Low levels of a Song–Lin-type potential for bottomonium, bounded by tangent power laws

In the continuum in three dimensions, H = −0.2∇² + V(r), in GeV and GeV⁻¹, for two quarks of mass 5, with V(r) = −0.6/√r + 0.5√r. A level (n,ℓ) has n radial nodes and angular momentum ℓ. Bound (0,0), (0,1), (1,0), (1,1), (0,3), (2,0), (0,4), (1,3) and (3,0), with errors relative to each level's kinetic energy.

Bounds are rounded outwards (lower ones down, upper ones up). Errors and gaps come from the printed numbers.

Here V′ = 0.05(6/r + 5)/√r is positive, and V″ = −0.025(18 + 5r)/r^(5/2). If V is a convex function of h(r), each tangent c + a h lies below V and bounds every level from below, by min–max. Concavity gives upper bounds. Any contact radius t is valid. The tables round the best t, and give the tangent's a and c, the level in the potential a h, and the bound that results. Errors are measured from the middle of the node count's intervals, in the last table.

For h = −1/r, rV″ + 2V′ = 0.075(2/r + 5)/√r is positive, so V is convex in h. Then a = 0.05√t (6 + 5t) and c = 0.75√t − 0.3/√t. The Coulomb levels give E ≥ c − 1.25a²/N², with N = n + ℓ + 1. This is best where t³V′ = 0.05t^(3/2) (6 + 5t) equals 0.4N².
level | N | t | a | c | level of a h | lower | error
(0,0) | 1 | 0.85 | 0.4725017 | 0.366070 | −0.279072 | 0.086 | 37%
(0,1) | 2 | 1.7 | 0.9453 | 0.7478 | −0.2792 | 0.468 | 21%
(1,0) | 2 | 1.7 | 0.9453 | 0.7478 | −0.2792 | 0.468 | 60%
(1,1) | 3 | 2.5 | 1.4626 | 0.9961 | −0.2971 | 0.699 | 44%
(0,3) | 4 | 3.2 | 1.9677 | 1.1739 | −0.3025 | 0.871 | 12%
(2,0) | 3 | 2.5 | 1.4626 | 0.9961 | −0.2971 | 0.699 | 69%
(0,4) | 5 | 3.9 | 2.518 | 1.3292 | −0.3170 | 1.012 | 10%
(1,3) | 5 | 3.9 | 2.518 | 1.3292 | −0.3170 | 1.012 | 29%
(3,0) | 4 | 3.2 | 1.9677 | 1.1739 | −0.3025 | 0.871 | 74%

For h = r², rV″ − V′ = −0.375(2/r + 1)/√r is negative, so V is concave in h. Then a = 0.025(6 + 5t)/t^(5/2) and c = 0.375(t − 2)/√t. The oscillator gives E ≤ c + M√(0.2a), with M = 4n + 2ℓ + 3. This is best where t³V′ = 0.05t^(3/2) (6 + 5t) equals 0.1M².
level | M | t | a | c | level of a h | upper | error
(0,0) | 3 | 1.28 | 0.16724 | −0.2386 | 0.5487 | 0.311 | 42%
(0,1) | 5 | 2.1 | 0.06455 | 0.0259 | 0.5681 | 0.594 | 23%
(1,0) | 7 | 2.9 | 0.03578 | 0.1982 | 0.5922 | 0.791 | 47%
(1,1) | 9 | 3.6 | 0.02440 | 0.3162 | 0.6287 | 0.945 | 35%
(0,3) | 9 | 3.6 | 0.02440 | 0.3162 | 0.6287 | 0.945 | 11%
(2,0) | 11 | 4.3 | 0.01793 | 0.4159 | 0.6587 | 1.075 | 46%
(0,4) | 11 | 4.3 | 0.01793 | 0.4159 | 0.6587 | 1.075 | 9.2%
(1,3) | 13 | 4.9 | 0.01435 | 0.4913 | 0.6964 | 1.188 | 23%
(3,0) | 15 | 5.6 | 0.011454 | 0.5705 | 0.7179 | 1.289 | 45%

For h = −1/√r, rV″ + 3V′/2 = 0.25/√r is positive, so V is convex in h. Then a = 0.6 + 0.5t and c = √t. By scaling, E ≥ c + 0.2ε(5a)^(4/3), where ε is a node-count bound for −∇² − 1/√r.
level | ε | t | a | c | level of a h | lower | error
(0,0) | −0.43805 | 0.95 | 1.075 | 0.9747 | −0.8249 | 0.149 | 14%
(0,1) | −0.28662 | 1.79 | 1.495 | 1.3379 | −0.8378 | 0.500 | 10%
(1,0) | −0.26321 | 2 | 1.600 | 1.4142 | −0.8423 | 0.571 | 26%
(1,1) | −0.20981 | 2.8 | 2.000 | 1.6733 | −0.9040 | 0.769 | 21%
(0,3) | −0.18401 | 3.3 | 2.250 | 1.8166 | −0.9277 | 0.888 | 6.7%
(2,0) | −0.19756 | 3 | 2.100 | 1.7321 | −0.9085 | 0.823 | 31%
(0,4) | −0.15918 | 4 | 2.600 | 2.0000 | −0.9731 | 1.026 | 5.7%
(1,3) | −0.15424 | 4.2 | 2.700 | 2.0494 | −0.9916 | 1.057 | 15%
(3,0) | −0.16171 | 3.9 | 2.550 | 1.9748 | −0.9633 | 1.011 | 34%

For h = √r, rV″ + V′/2 = −0.3/r^(3/2) is negative, so V is concave in h. Then a = 0.6/t + 0.5 and c = −1.2/√t. By scaling, E ≤ c + 0.2ε(5a)^(4/5), where ε is a node-count bound for −∇² + √r.
level | ε | t | a | c | level of a h | upper | error
(0,0) | 1.8334 | 1.11 | 1.0405 | −1.1390 | 1.3717 | 0.233 | 15%
(0,1) | 2.3005 | 1.94 | 0.80928 | −0.8615 | 1.4077 | 0.547 | 6.2%
(1,0) | 2.5507 | 2.5 | 0.74000 | −0.7589 | 1.4530 | 0.695 | 15%
(1,1) | 2.8544 | 3.2 | 0.68750 | −0.6708 | 1.5330 | 0.863 | 8.7%
(0,3) | 2.9545 | 3.4 | 0.676471 | −0.65079 | 1.56635 | 0.9156 | 2.1%
(2,0) | 3.0512 | 3.7 | 0.66216 | −0.6239 | 1.5902 | 0.967 | 13%
(0,4) | 3.2124 | 4.1 | 0.646341 | −0.59264 | 1.64212 | 1.0495 | 1.4%
(1,3) | 3.3576 | 4.6 | 0.63043 | −0.5595 | 1.6825 | 1.123 | 3.9%
(3,0) | 3.4522 | 4.8 | 0.62500 | −0.5477 | 1.7179 | 1.171 | 11%

A validated node count gives the true levels. They are shown with the gap between the best bounds above, the uncertified kinetic energy and mean radius, and the local power 1 + rV″/V′ there:
level | E between | envelope gap | ⟨T⟩ | ⟨r⟩ | power
(0,0) | 0.1900 and 0.1901 | 29% | 0.285 | 1.17 | −0.01
(0,1) | 0.5292 and 0.5293 | 16% | 0.286 | 1.99 | 0.12
(1,0) | 0.6495 and 0.6496 | 41% | 0.302 | 2.57 | 0.18
(1,1) | 0.8357 and 0.8358 | 30% | 0.313 | 3.32 | 0.23
(0,3) | 0.90911 and 0.90912 | 8.8% | 0.314 | 3.49 | 0.24
(2,0) | 0.9251 and 0.9252 | 44% | 0.327 | 3.87 | 0.26
(0,4) | 1.04476 and 1.04477 | 7.1% | 0.329 | 4.19 | 0.28
(1,3) | 1.1096 and 1.1097 | 19% | 0.340 | 4.71 | 0.30
(3,0) | 1.1318 and 1.1319 | 46% | 0.351 | 5.09 | 0.31

Of the eight steps between these levels in order of energy, the envelopes prove (0,0) < (0,1), (0,1) < (1,0), (1,0) < (1,1), (1,1) < (0,3), (2,0) < (0,4) and (0,4) < (1,3). Convexity in −1/r itself (Baumgartner–Grosse–Martin) puts (1,0) above (0,1), (2,0) above (1,1) and (1,3) above (0,4), in fact by 0.12, 0.089 and 0.065. Concavity in r² puts (1,1) below (0,3), in fact by 0.073.